Choosing moments to bound the energy of decapentaene in the extended Hubbard model

The molecule is C₁₀H₁₂, with the SMILES C=CC=CC=CC=CC=C. Its 10 carbons, numbered in that order, have one π orbital each, and the nine bonds are 1–2–…–10. The Hamiltonian is H = −t Σ hᵢⱼ + U Σ nᵢ↑nᵢ↓ + V Σ (nᵢ − 1)(nⱼ − 1), where hᵢⱼ = Σσ (c†ᵢσ cⱼσ + h.c.) hops along a bond. Here t = 1, U = 4 and V = 1.5 on the bonds, so energies are in units of t.

E₀ is the lowest energy of this finite lattice model with 10 π electrons. Which of 10 families of constraints raise a lower bound on it most cheaply?

Bounds are rounded outwards (lower ones down, upper ones up). Unless stated otherwise, gaps and percentages come from the printed numbers.

The Hückel levels are ±1.9190, ±1.6825, ±1.3097, ±0.8308 and ±0.2846, so 10 free electrons close a shell below a gap of 0.5692, at a total of −12.05. With the interaction, the best determinant found, which breaks spin symmetry with |n↑ − n↓| up to 0.72, gives E₀ ≤ −5.964, and a Lanczos vector of spin 0 over 63,504 determinants gives E₀ ≤ −6.972. Their difference, 1.008, serves as the correlation energy.

A ground state makes the matrix ⟨A†B⟩ positive semidefinite for A, B in any list of operators, and has ⟨A†(Σnᵢ − 10)⟩ = 0, so the least ⟨H⟩ under these conditions is a lower bound. The first list has 1, cᵢσ, nᵢ, nᵢ↑nᵢ↓, cᵢ↑cᵢ↓, the spins Sᵢ and their adjoints. Averaging over spin rotations, particle–hole conjugation and the symmetry (1↔10, 2↔9, 3↔8, 4↔7, 5↔6) leaves 120 unknown moments, and the bound is −12.054, which up to rounding is no better than dropping the interaction. No state has the optimal moments found. They make atom 2 empty, single and double with probabilities p₀ = 0.000, p₁ = 1.000 and p₂ = 0.000, for which Cauchy–Schwarz limits √(⟨h₁₂⟩² + ⟨h₂₃⟩²) to √(8p₁)(√p₀ + √p₂) = 0.00, yet they have √(1.715² + 1.000²) = 1.99.

At atom 2 the equations of motion are
  [c₂↑, H] = −c₁↑ − c₃↑ + 4n₂↓c₂↑ + φc₂↑,
  [n₂↓c₂↑, H] = 4n₂↓c₂↑ + φn₂↓c₂↑ − (n₂↓c₁↑ − S⁻₂c₁↓ + c†₁↓c₂↑c₂↓) − (n₂↓c₃↑ − S⁻₂c₃↓ + c†₃↓c₂↑c₂↓),
where φ = 1.5(n₁ − 1) + 1.5(n₃ − 1) is the potential of the other atoms.
They suggest some of these 10 candidates, each taken together with adjoints, spin-rotated images and i ↔ j:
- Hubbard operators: nᵢ↓cᵢ↑ on the 10 atoms
- bond hops: c†ᵢσ cⱼσ′ on the 9 bonds
- spin-dressed electrons: Sᶻᵢcⱼ↑ + S⁻ᵢcⱼ↓ on the 9 bonds
- charge-dressed electrons: nᵢcⱼ↑ on the 9 bonds
- electron triples: cᵢ↑cᵢ↓cⱼ↑ on the 9 bonds
- distant spin dressings: Sᶻᵢcₖ↑ + S⁻ᵢcₖ↓ on the 8 pairs i, k two bonds apart
- distant hops: c†ᵢσ cₖσ′ on the 8 pairs i, k two bonds apart
- three-site operators: the spin-½ parts of c†cc, one factor per atom, on the 8 connected triples
- four-site density matrices: ρ ⪰ 0 on the 7 connected sets of four
- stationarity conditions: ⟨[H, A†B]⟩ = 0, true of any eigenstate, for A and B of the form cᵢ↑ or nᵢ↓cᵢ↑

Each round tries every candidate left. The table gives the share of the remaining gap that it closes, and in brackets the moments that it adds. Of those that close at least 2% and a third of the round's largest share, the best per added moment is kept. A row ends when its family is kept. We stop after six rounds. Figures for sets whose bounds aren't printed use unrounded values.

candidate | round 1 | round 2 | round 3 | round 4 | round 5 | round 6
Hubbard operators | 50% (35)
bond hops | 90% (112) | 81% (112)
spin-dressed electrons | 0% (77) | 6% (108) | 6% (104) | 10% (97) | 23% (263)
charge-dressed electrons | 48% (77) | 72% (108) | 9% (104) | 5% (97) | 15% (256) | 34% (281)
electron triples | 0% (49) | 6% (44) | 0% (40) | 1% (40) | 1% (36) | 9% (28)
distant spin dressings | 0% (65) | 5% (97) | 1% (97) | 8% (88) | 10% (240) | 9% (273)
distant hops | 0% (133) | 0.3% (125) | 26% (109)
three-site operators | 0% (320) | 2% (400) | 27% (352) | 24% (344)
four-site density matrices | 92% (1503) | 88% (1486) | 71% (1443) | 64% (1421) | 54% (1380) | 55% (1309)
stationarity conditions | 0% (45) | 0% (45) | 0% (45) | 1% (41) | 0.3% (41) | 1% (40)

round | added | moments | largest block | seconds for the kept set | E₀ ≥ | gap/correlation energy
1 | Hubbard operators | 155 | 10 | 0.06 | −9.528 | 254%
2 | bond hops | 267 | 11 | 0.2 | −7.456 | 48%
3 | distant hops | 376 | 15 | 0.4 | −7.329 | 35%
4 | three-site operators | 720 | 34 | 1.2 | −7.244 | 27%
5 | spin-dressed electrons | 983 | 43 | 2.1 | −7.181 | 21%
6 | charge-dressed electrons | 1264 | 52 | 4.1 | −7.110 | 14%

The electron triples work together with the Hubbard operators: they raise the bound by under 0.001 in round 1, but by 0.157 in round 2. Once the bond hops are in, the gain from four-site density matrices falls from 2.250 to 0.341. Leaving one family out of the final set multiplies its gap by 1.36 (Hubbard operators), 1.30 (bond hops), 1.19 (distant hops), 1.88 (three-site operators), 1.69 (spin-dressed electrons) and 1.51 (charge-dressed electrons).

Here are some uncertified moments of the optima found, beside the symmetry-averaged trial state's. Some spin correlations are left out.

moment | round 1 | round 2 | round 6 | trial state
⟨n₁↑n₁↓⟩ | 0.109 | 0.106 | 0.109 | 0.114
⟨n₂↑n₂↓⟩ | 0.176 | 0.140 | 0.145 | 0.146
⟨n₃↑n₃↓⟩ | 0.177 | 0.133 | 0.139 | 0.143
⟨n₄↑n₄↓⟩ | 0.183 | 0.140 | 0.144 | 0.148
⟨n₅↑n₅↓⟩ | 0.181 | 0.138 | 0.143 | 0.147
⟨h₁₂⟩ | 1.500 | 1.436 | 1.458 | 1.530
⟨h₂₃⟩ | 1.102 | 0.965 | 0.869 | 0.787
⟨h₃₄⟩ | 1.335 | 1.273 | 1.313 | 1.388
⟨h₄₅⟩ | 1.175 | 1.076 | 0.953 | 0.859
⟨h₅₆⟩ | 1.308 | 1.234 | 1.288 | 1.363
⟨S₁·S₂⟩ | – | – | −0.447 | −0.473
⟨S₂·S₃⟩ | – | – | −0.184 | −0.145
⟨S₃·S₄⟩ | – | – | −0.364 | −0.388
⟨S₄·S₅⟩ | – | – | −0.215 | −0.167

The mean occupations per one-electron orbital, each rounded on its own, are:

level | round 1 | round 2 | round 6 | trial state
−1.9190 | 1.990 | 1.951 | 1.910 | 1.919
−1.6825 | 1.984 | 1.933 | 1.898 | 1.901
−1.3097 | 1.969 | 1.895 | 1.870 | 1.864
−0.8308 | 1.923 | 1.798 | 1.794 | 1.784
−0.2846 | 1.613 | 1.483 | 1.633 | 1.643
0.2846 | 0.387 | 0.517 | 0.367 | 0.357
0.8308 | 0.077 | 0.202 | 0.206 | 0.216
1.3097 | 0.031 | 0.105 | 0.130 | 0.136
1.6825 | 0.016 | 0.067 | 0.102 | 0.099
1.9190 | 0.010 | 0.049 | 0.090 | 0.081

With the multipliers checked in interval arithmetic, the families kept give −7.110 ≤ E₀ ≤ −6.972. For other values of V, here is the bracket with the first list and Hubbard operators, and the share of it that one more family closes.

V | 0 | 0.5 | 1 | 2 | 4
E₀ ≤ | −5.380 | −5.827 | −6.348 | −7.768 | −18.681
E₀ ≥ | −6.218 | −7.087 | −8.166 | −11.295 | −22.908
bond hops | 14% | 50% | 70% | 86% | 87%
spin-dressed electrons | 55% | 31% | 16% | 2% | 3%
charge-dressed electrons | 19% | 48% | 64% | 76% | 80%
electron triples | 0% | 4% | 6% | 5% | 6%
distant spin dressings | 30% | 19% | 11% | 2% | 3%
distant hops | 0% | <0.1% | 0.1% | 1% | 1%
three-site operators | 16% | 12% | 6% | 1% | 17%
four-site density matrices | 73% | 81% | 86% | 88% | 95%
stationarity conditions | 0% | 0% | 0% | 0% | 0%